Branching on symmetry in a 2-RDM bound: 5 electrons in 7 orbitals of Al₄⁻ as a rhombus with sides of 2.55 Å and an angle of 78° at atoms 1 and 3

Al₄⁻, as a rhombus with sides of 2.55 Å and an angle of 78° at atoms 1 and 3. It lies in the yz plane. We keep 5 electrons in 7 localized ROHF/6-31G* orbitals of the doublet, and freeze the other 48. Filled in the mean field: 1 = σ(Al1–Al2–Al3), 2 = px(Al1) + px(Al2) + px(Al3) + px(Al4). Half filled: 3 = sp(Al2) + sp(Al4). Empty: 4 = px(Al2) − px(Al4), 5 = py(Al2) + py(Al4), 6 = outer hybrid(Al1) + hybrid(Al2) + hybrid(Al3) + hybrid(Al4), 7 = outer hybrid(Al1) − sd(Al2) − hybrid(Al3) − hybrid(Al4). Outer orbitals lie beyond the valence shells.

H = Σ h_pq E_pq + ½ Σ (pq|rs)(E_pq E_rs − δ_qr E_ps), where E_pq = a_p†a_q + b_p†b_q, and a and b annihilate up and down electrons. Our bounds are for this finite model, defined by these rounded integrals, with h_pq = h_qp, (pq|rs) = (qp|rs) = (rs|pq) and all others zero. Repulsion integrals under 10 were replaced by their mean field. All energies are in millihartree.
h11 = −1240, h22 = −868, h33 = −878, h44 = −790, h55 = −770, h66 = −535, h77 = −637, h13 = 35, h15 = 97, h17 = −59, h24 = −77, h26 = 138, h35 = −87, h37 = 51, h46 = 25, h57 = 5
(11|11) = 324, (11|22) = 216, (11|33) = 226, (11|44) = 231, (11|55) = 245, (11|66) = 230, (11|77) = 264, (22|22) = 207, (22|33) = 189, (22|44) = 206, (22|55) = 200, (22|66) = 201, (22|77) = 209, (33|33) = 221, (33|44) = 209, (33|55) = 228, (33|66) = 187, (33|77) = 204, (44|44) = 235, (44|55) = 222, (44|66) = 201, (44|77) = 215, (55|55) = 250, (55|66) = 204, (55|77) = 219, (66|66) = 206, (66|77) = 213, (77|77) = 246
(12|12) = 21, (13|13) = 40, (14|14) = 29, (15|15) = 33, (16|16) = 15, (17|17) = 22, (24|24) = 47, (26|26) = 23, (27|27) = 29, (34|34) = 13, (35|35) = 63, (37|37) = 14, (45|45) = 11, (46|46) = 14, (47|47) = 17, (56|56) = 11, (57|57) = 15, (67|67) = 10
(11|15) = −41, (11|17) = 28, (11|24) = 49, (11|26) = −46, (11|35) = 54, (11|37) = −15, (11|46) = −22, (22|13) = −16, (22|15) = −21, (22|26) = −29, (22|37) = −12, (33|17) = 20, (33|26) = −29, (44|15) = −15, (44|26) = −30, (55|13) = −12, (55|15) = −17, (55|17) = 24, (55|26) = −38, (66|13) = −16, (66|15) = −29, (66|17) = 10, (66|24) = 11, (66|26) = −32, (66|35) = 11, (66|37) = −15, (77|15) = −27, (77|17) = 13, (77|24) = 31, (77|26) = −30, (77|35) = 32, (77|37) = −10, (77|46) = −11
(12|14) = 22, (12|16) = −12, (12|27) = −19, (12|47) = −14, (12|56) = 10, (13|15) = 21, (13|24) = 21, (13|26) = 12, (13|35) = 30, (13|37) = 15, (13|57) = 16, (14|16) = −12, (14|27) = −20, (14|47) = −17, (14|56) = 12, (15|24) = −10, (15|26) = 15, (15|37) = 15, (15|46) = 14, (15|57) = 14, (17|35) = 10, (24|35) = 40, (24|46) = −11, (27|47) = 14, (27|67) = 10, (35|57) = 11

We want a narrow window on the energy E of the lowest doublet. Does symmetry help more than further positivity conditions? The variational 2-RDM (two-electron reduced density matrix) lower bound, or bootstrap, is a semidefinite program. Its unknowns are the one- and two-body moments (expectation values), and it minimizes ⟨H⟩ under conditions that the true state meets. The moments that it finds, the minimizer, need not be those of any state. They can be taken real, and averaged over spin rotations and the changes of orbitals' signs that leave H unchanged. For an open shell, averaging over rotations makes the program smaller but the bound weaker. We start with the sum rules ⟨N⟩ = 5, ⟨E_pq N⟩ = 5⟨E_pq⟩ and ⟨S²⟩ = ¾, and with ⟨O†O⟩ ≥ 0 for every O that removes two electrons (the P condition), adds two (Q) or moves one (G). Our plan from the start is to branch on a symmetry. In the first step we compare that with some cheap conditions, and then we set a target for the gap. At each later step we try further conditions, going on to larger ones, up to a limit, if none gains much. We shortlist them by their results, and from that list keep the cheapest that meets the target, or else the cheapest that gains at least half as much as the best.

For orbital 1, say, α1 = a1†a1, β1 = b1†b1, α1′ = 1 − α1, n1 = E11, m1 = 2 − n1, q1 = n1 − 1, S1 is its spin, and z1, s1 and d1 project on zero, single and double occupation. A configuration lists the number of electrons in each orbital. The upper bound comes from a trial state, here the lowest doublet eigenvector, at −2980.482. Its main configurations, with their weights rounded down, are 2210000 94.0%, 2012000 1.7%, 2101100 1.4%, 1210100 0.55%, 1111001 0.32%, 1121000 0.26%. Numbers are computed in floating point unless they are called proved. Proved bounds are rounded outwards. Unproved energies and gains can be off by 1 in their last digit, as we round them so that they add up. Working uses the printed numbers, an expectation value given without working uses the unrounded moments, and a 0 may be a small number rounded.

Step 1. P, Q and G give −2990.876, which leaves a gap of 10.394. We show a few of the moments, rounded, in units of 10⁻⁴. We mostly pick ones that differ a lot from the trial state's, or that a test below depends on.
moment | meaning | trial state | minimizer
d5 | orbital 5 doubly occupied | 21 | 174
m2 | holes in orbital 2 | 656 | 2948
q3 | excess electrons in orbital 3 | −94 | 2006
s3 | orbital 3 singly occupied | 9774 | 7807
z1 | σ(Al1–Al2–Al3) empty | 55 | 196
E53² | a pair from orbital 3 to orbital 5 | −7 | −965
E42E53 | electrons from orbital 2 to orbital 4 and from orbital 3 to orbital 5 | −1716 | −2175
Against the trial state, the minimizer changes the terms of H that move no electrons by +13.14. Among the others, it saves most on moving a pair from orbital 3 to orbital 5 (−6.03), then two electrons from orbitals 2 and 3 to orbitals 4 and 5 (−3.68).

To find the numbered tests, we scan thousands of simple inequalities at the minimizer, and pick a few that it breaks, favouring short ones with a large estimated gain. For contrast, we sometimes add one that it meets.

(1) An odd number of electrons in orbital 3 leaves a net spin. With Y = q3 and T = 2 S1 + S3 + 2 S5, Y + 2Tz is odd, so its square is at least 1, and averaging over rotations gives 3Y² + 4T² ≥ 3.
⟨Y²⟩ = ⟨1 − s3⟩ = 10000 − 7807 = 2193
⟨T²⟩ = ⟨3 s1 + ¾ s3 + 3 s5 + 4 S1·S3 + 8 S1·S5 + 4 S3·S5⟩ = 3(59) + ¾(7807) + 3(95) + 4(−60) + 8(−37) + 4(−95) ≈ 5401
⟨3Y² + 4T² − 3⟩ = 3(2193) + 4(5401) − 30000 = −1817, which is impossible. The trial state gives 4097. Mixing in 1817/5914 ≈ 31% of the trial state would repair it, so alone it can close at most that much of the gap.

Erdahl's T2 condition is ⟨O†O + OO†⟩ ≥ 0 for any sum O of products of a creator followed by two annihilators. The three-body terms cancel. T2′ extends T2 by letting each of its two squares add its own single annihilators, on any of the same orbitals, to O. Braces limit O to some orbitals. Three sets in braces give the orbitals for each of O's three factors. Doublet or quartet limits O to that spin. We can ask that a few orbitals have a positive reduced density matrix, with only the electron numbers and spins that the other orbitals can complete. Its higher moments are new unknowns, shared with any other condition on those orbitals.
A condition's cost is its number of Lagrange multipliers: one for an equation or inequality, and r(r + 1)/2 for each spin block with r rows, which makes 3724 for P, Q and G. Its least eigenvalue is that of its matrix at the current minimizer, in the moments' units, with a row for each distinct product of operators. Its gain is the rise in the bound when we add it and solve again. A density matrix has a row for each allowed state. Higher moments are chosen to make the least eigenvalue as large as possible, even where kept conditions share them.
To search for good orbitals for a type of condition, we estimate the gains of many choices, solve with up to three of the most promising, and list the best. Other candidates may just take the orbitals of a numbered test. In all we solve with 13 conditions, and list 6.
condition | cost | least eigenvalue | gain
(1) alone | 1 | – | 0.151
density matrix of {1,3} | 15 | −25 | 0.095
T2′ on {1}†{1}{3,5} | 58 | −36 | 0.118
quartet T2 on {1,3,5,7}†{1,5}{3,5} | 78 | −96 | 1.268
T2′ on {2,6} | 81 | −14 | 0.078
density matrix of {1,3,5} | 104 | −15 | 2.193

Now consider symmetry. Every term of H changes the number of electrons in {2,4,6} by an even amount, so an eigenstate can be taken to have a definite parity there, which is that of the number of singly occupied orbitals.
{2,4,6} is even in the trial state, which requires four inequalities. The minimizer does worst on −s2 + s4 + s6 ≥ 0, with ⟨−s2 + s4 + s6⟩ = −2573 + 178 + 8 = −2387, which shows that it mixes in the other parity.

We can add the density matrix of such a set with both parities, or branch: solve once with only its even states and once with only its odd ones, and take the lower of the two bounds.
orbitals | both parities | even | odd | gain
{2,4,6} | −2990.519 | −2989.032 | −2979.348 | 1.844
As planned, we branch on {2,4,6}, which gains less than the best of the conditions above, even though we put a low cap on their cost. The density matrix with both parities already gives 0.357 of that gain. Adding all of T1 instead, as defined below, would gain 4.133 at a cost of 6958. The odd branch is already above the trial state, so only the even one needs more work, and its gap is 8.550. We set a target of 2. From now on, a density matrix keeps only the states that can occur in that branch.

Step 2.
moment | meaning | trial state | minimizer
m2 | holes in orbital 2 | 656 | 1033
z1 | σ(Al1–Al2–Al3) empty | 55 | 178
m1n5 | holes in σ(Al1–Al2–Al3) times electrons in orbital 5 | 201 | 552
S3·S4 | spin correlation of orbital 3 and orbital 4 | −2 | 101
E42E53 | electrons from orbital 2 to orbital 4 and from orbital 3 to orbital 5 | −1716 | −2064

T1 is like T2, but for products of three annihilators. The negative eigenvalues of the whole T1 matrix, over spin orbitals, add up to −2082 in those units, with most weight on products of the orbitals 145 (18%), 135 (10%), 234 (9%) and 125 (8%). Those of T2 add up to −10472, led by 2†15 (6%), 1†14 (4%), 1†12 (4%) and 1†13 (4%).

(2) An odd number of electrons in orbitals 1, 3 and 5 leaves a net spin. With Y = m1 − q3 − n5 and T = S1 + S3 + S5, Y + 2Tz is odd, so 3Y² + 4T² ≥ 3.
⟨Y²⟩ = ⟨1 + m1 + n5 + 2 z1 − s3 + 2 d5 − 2 m1q3 − 2 m1n5 + 2 q3n5⟩ = 10000 + 412 + 366 + 2(178) − 9641 + 2(101) − 2(−45) − 2(552) + 2(−161) = 359
⟨T²⟩ = ⟨¾ s1 + ¾ s3 + ¾ s5 + 2 S1·S3 + 2 S1·S5 + 2 S3·S5⟩ = ¾(56) + ¾(9641) + ¾(164) + 2(−69) + 2(−34) + 2(−83) ≈ 7024
⟨3Y² + 4T² − 3⟩ = 3(359) + 4(7024) − 30000 = −827, which is impossible. The trial state gives 506. So alone it can close at most 827/1333 ≈ 62% of the gap.

(3) W = 2 S1·S3 + S1·S5 vanishes unless σ(Al1–Al2–Al3) has an unpaired electron. If only orbital 3 has one too, W ≥ −3/2, and if only 5 has, W ≥ −¾. If both have, W is ¾ in the quartet and −¾ ± ½√3 in the doublets. So, rounding down, W ≥ −(13/8) s1.
⟨(13/8) s1 + 2 S1·S3 + S1·S5⟩ = (13/8)(56) + 2(−69) + (−34) = −81, which is impossible. The trial state gives 209. So alone it can close at most 81/290 ≈ 28% of the gap.

(4) This tests the amplitude for moving two electrons from orbital 3 to σ(Al1–Al2–Al3) and orbital 5 with the T2 operators u = b1†a1a3, v = b3†a1a5 and w = b5†a1a5, writing (u,v) for ⟨u†v + vu†⟩.
(u,u) = ⟨α1β1′α3 + α1′β1α3′⟩ = ⟨½ m1 − z1 + ⅔ S1·S3⟩ = ½(412) − 178 + ⅔(−69) = −18, which is already impossible
(v,v) = ⟨α1β3′α5 + α1′β3α5′⟩ = ⟨¼ m1 + ¼ n5 + ¼ m1q3 − ¼ m1n5 − ¼ q3n5 + ⅓ S1·S3 + ⅓ S1·S5 + ⅓ S3·S5⟩ = ¼(412) + ¼(366) + ¼(−45) − ¼(552) − ¼(−161) + ⅓(−69) + ⅓(−34) + ⅓(−83) = 23.5
(w,w) = ⟨α1α5β5′ + α1′α5′β5⟩ = ⟨½ n5 − d5 + ⅔ S1·S5⟩ = ½(366) − 101 + ⅔(−34) ≈ 59
(u,v) = ⟨−a5†b1†b3a3⟩ = ⟨−½ E13E53⟩ = −½(75) = −37.5
(u,w) = ⟨−a3†b5†b1a5⟩ = ⟨−⅙ E31n5 − ⅓ E51E35⟩ = −⅙(41) − ⅓(−64) = 14.5
(v,w) = ⟨b5†b3α1′ − b5†b3α5⟩ = ⟨−½ E53n5 + ⅓ E53m1 − ⅙ E51E13⟩ = −½(52) + ⅓(219) − ⅙(35) ≈ 41
For O = 2u + v − w, (O,O) = 4(−18) + 23.5 + 59 + 4(−37.5) − 4(14.5) − 2(41) = −279.5, which is impossible. The trial state gives 307.

We solve with 20 conditions, and list 10.
condition | cost | least eigenvalue | gain
(3) alone | 1 | – | 0.072
(2) alone | 1 | – | 0.239
(2) for every choice of orbitals | 35 | – | 0.239
T2 on {1,3} | 39 | −26 | 0.065
quartet T2 on {1,3,5} | 45 | −69 | 0.733
T2 on {1,3,5}†{1}{3,5} | 99 | −61 | 0.567
density matrix of {1,3,5} | 104 | −5.9 | 1.464
quartet T2 on {1,3,5}†{1,5,7}{3,5,7} | 171 | −73 | 0.867
(4) for every choice of orbitals | 210 | – | 0.297
T1 on {1,2,3,5} | 220 | −69 | 0.444
We keep quartet T2 on {1,3,5}, and the gap falls to 7.817.

Step 3.
moment | meaning | trial state | minimizer
m2 | holes in orbital 2 | 656 | 988
s3 | orbital 3 singly occupied | 9774 | 9483
m2n4 | holes in orbital 2 times electrons in orbital 4 | 963 | 1241
m2q3 | holes in orbital 2 times excess electrons in orbital 3 | −116 | 203
E42E53 | electrons from orbital 2 to orbital 4 and from orbital 3 to orbital 5 | −1716 | −2124

The negative eigenvalues of T1 add up to −1803, led by 145 (14%), 135 (11%), 234 (11%) and 125 (5%). Those of T2 add up to −8985, led by 2†15 (6%), 5†27 (3%), 1†14 (3%) and 1†12 (3%).

(5) X = q3 + 2 n5 − m1 takes integer values, so X² ≥ X.
⟨X⟩ = ⟨q3 + 2 n5 − m1⟩ = 52 + 2(359) − 432 = 338
⟨X²⟩ = ⟨1 + m1 + 4 n5 + 2 z1 − s3 + 8 d5 − 2 m1q3 − 4 m1n5 + 4 q3n5⟩ = 10000 + 432 + 4(359) + 2(163) − 9483 + 8(81) − 2(7) − 4(503) + 4(−214) = 477
⟨½X(X − 1)⟩ = ½(477) − ½(338) = 69.5, so it holds. The trial state gives 130.

(6) An odd number of electrons in orbitals 2, 3, 4 and 7 leaves a net spin. With Y = m2 − q3 − n4 − n7 and T = S2 − S3 + S4 + S7, Y + 2Tz is odd, so 3Y² + 4T² ≥ 3.
⟨Y²⟩ = ⟨1 + m2 + n4 + n7 + 2 z2 − s3 + 2 d4 + 2 d7 − 2 m2q3 − 2 m2n4 − 2 m2n7 + 2 q3n4 + 2 q3n7 + 2 n4n7⟩ = 290
⟨T²⟩ = ⟨¾ s2 + ¾ s3 + ¾ s4 + ¾ s7 − 2 S2·S3 + 2 S2·S4 + 2 S2·S7 − 2 S3·S4 − 2 S3·S7 + 2 S4·S7⟩ = 6955
⟨3Y² + 4T² − 3⟩ = 3(290) + 4(6955) − 30000 = −1310, which is impossible. The trial state gives 684. So alone it can close at most 1310/1994 ≈ 66% of the gap.

We solve with 33 conditions, and list 12. From a long list like this one we also drop some at random, but never the best of all.
condition | cost | least eigenvalue | gain
(6) alone | 1 | – | 0.051
quartet T2 on {2,3,7} | 45 | −8.3 | 0.034
quartet T2 on {2,4}†{1,5,7}{3,5,7} | 78 | −48 | 0.190
density matrix of {1,3,5} | 104 | −4.0 | 0.731
quartet T1 on {1,2,3,4,5,7} | 210 | −32 | 0.344
quartet T2 on {1,3,5,7} | 300 | −33 | 0.419
T1 on {1,2,3,4,5} | 875 | −104 | 0.682
quartet T2 on {1,3,5}†{1,3,4,5,7}{2,3,4,5,7} | 1035 | −41 | 0.474
T1 on {1,5}{1,2,3,5}{1,2,4,5,6,7} | 1568 | −76 | 0.873
T1 on {1,5,7}{1,2,4,5}{2,3,5,7} | 1675 | −81 | 1.030
T1 on {1,2,3,4,5,7} | 2695 | −117 | 1.676
quartet T2 on {1,2,3,4,5,7} | 4095 | −80 | 1.792
We keep T1 on {1,5,7}{1,2,4,5}{2,3,5,7}, and the gap falls to 6.787.

Step 4.
moment | meaning | trial state | minimizer
d7 | orbital 7 doubly occupied | 17 | 45
m2 | holes in orbital 2 | 656 | 937
S1·S7 | spin correlation of σ(Al1–Al2–Al3) and orbital 7 | 9 | 18
S3·S4 | spin correlation of orbital 3 and orbital 4 | −2 | 66
E42E53 | electrons from orbital 2 to orbital 4 and from orbital 3 to orbital 5 | −1716 | −1987
Against the trial state, the minimizer changes the terms of H that move no electrons by +9.01. Among the others, it saves most on moving two electrons from orbitals 2 and 3 to orbitals 4 and 5 (−2.17), then two electrons from σ(Al1–Al2–Al3) and orbital 2 to orbitals 4 and 7 (−1.23), then two electrons from σ(Al1–Al2–Al3) and orbital 3 to orbitals 5 and 7 (−1.12).

The negative eigenvalues of T1 add up to −923, led by 234 (10%), 334 (8%), 335 (7%) and 233 (7%). Those of T2 add up to −6461, led by 2†15 (3%), 4†15 (3%), 1†12 (2%) and 1†14 (2%).

(7) The spin of σ(Al1–Al2–Al3) can couple to orbital 7 only while that holds one electron, and S1·S7 is −¾ in a singlet and ¼ in a triplet. So S1·S7 ≤ ¼ s7.
⟨¼ s7 − S1·S7⟩ = ¼(44) − 18 = −7, which is impossible. The trial state gives 4.

We solve with 13 conditions, and list 7.
condition | cost | least eigenvalue | gain
(7) for every choice of orbitals | 42 | – | 0.037
T2 on {2,3,7} | 423 | −11 | 0.080
density matrix of {1,3,5,7} | 440 | −3.4 | 1.441
T1 on {1,2,3,4,5} | 875 | −62 | 0.293
T2′ on {1,3,4,5,6,7}†{1,2,3}{1,2,3,4} | 6126 | −79 | 2.691
all of T1 | 6958 | −82 | 1.482
T2′ on {1,2,3,4,5} | 10455 | −103 | 2.055
We keep the density matrix of {1,3,5,7}, and the gap falls to 5.346.

Step 5.
moment | meaning | trial state | minimizer
m2 | holes in orbital 2 | 656 | 821
m1m2 | holes in σ(Al1–Al2–Al3) times holes in orbital 2 | 110 | 399
S3·S4 | spin correlation of orbital 3 and orbital 4 | −2 | 79
E41E72 | electrons from σ(Al1–Al2–Al3) to orbital 4 and from orbital 2 to orbital 7 | 1096 | 1498
E52E43 | electrons from orbital 2 to orbital 5 and from orbital 3 to orbital 4 | 939 | 1145

The negative eigenvalues of T1 add up to −690, led by 234 (13%), 233 (11%), 224 (9%) and 226 (5%). Those of T2 add up to −5557, led by 2†15 (4%), 2†14 (2%), 4†24 (2%) and 4†15 (2%).

(8) Let T = S2 + S6 + S7, the spin of orbitals 2, 6 and 7, and X = s2 − s6 − s7. If just 2 is singly occupied, X = 1 and a spin is left over, so T² ≥ ¾. Otherwise X ≤ 0. So T² ≥ ¾X.
⟨T² − ¾X⟩ = ⟨(3/2) s6 + (3/2) s7 + 2 S2·S6 + 2 S2·S7 + 2 S6·S7⟩ = (3/2)(33) + (3/2)(65) + 2(−17) + 2(−52) + 2(5) = 19, so it holds. The trial state gives 37.

We solve with 11 conditions, and list 8.
condition | cost | least eigenvalue | gain
density matrix of {1,2,4,7} | 692 | −1.1 | 0.822
density matrices of {1,2,4,6} and {1,2,4,7} | 923 | −2.8 | 1.297
quartet T2 on {1,2,4,6,7} | 1275 | −14 | 0.178
all of T1 | 6958 | −65 | 1.381
quartet T2 on {1,2,4,5,6,7}†{1,3,4,5,6,7}{2,3,4,5,6,7} | 8001 | −38 | 1.213
T2 on {1,2,3,4,5} | 9150 | −69 | 0.802
quartet T2 | 10878 | −41 | 1.506
all of T2 | 69874 | −102 | 3.502
We keep all of T2, and the gap falls to 1.844.

That meets the target. Without branching, the same additions and the density matrix of {2,4,6} with both parities would leave 2.941. For comparison, the even branch would leave 5.503 with all of T1 at a cost of 6958, or 0.559 with all of T2′ at a cost of 74781.

For the member of the multiplet with Sz = S, which S₊ annihilates, instead of the average over rotations, P, Q and G alone would cost 10675 and leave an energy gap of 6.216.

For the conditions that we kept, the Lagrange multipliers write H as a constant plus terms with nonnegative expectation values (a sum-of-squares certificate, too long to print). Rounding them and the trial state, checking in exact arithmetic and rounding the result outwards proves that the odd branch is at least −2979.349, and that −2982.326 ≤ E ≤ −2980.482.
Evaluating the certificate in the trial state shows where the remaining gap is, rounded so as to add up: 0.036 in P, 0.031 in Q, 0.135 in G, 0.004 in the density matrix of {2,4,6}, 0.172 in the density matrix of {1,3,5,7} and 1.466 in all of T2. The other conditions have under 0.001 each.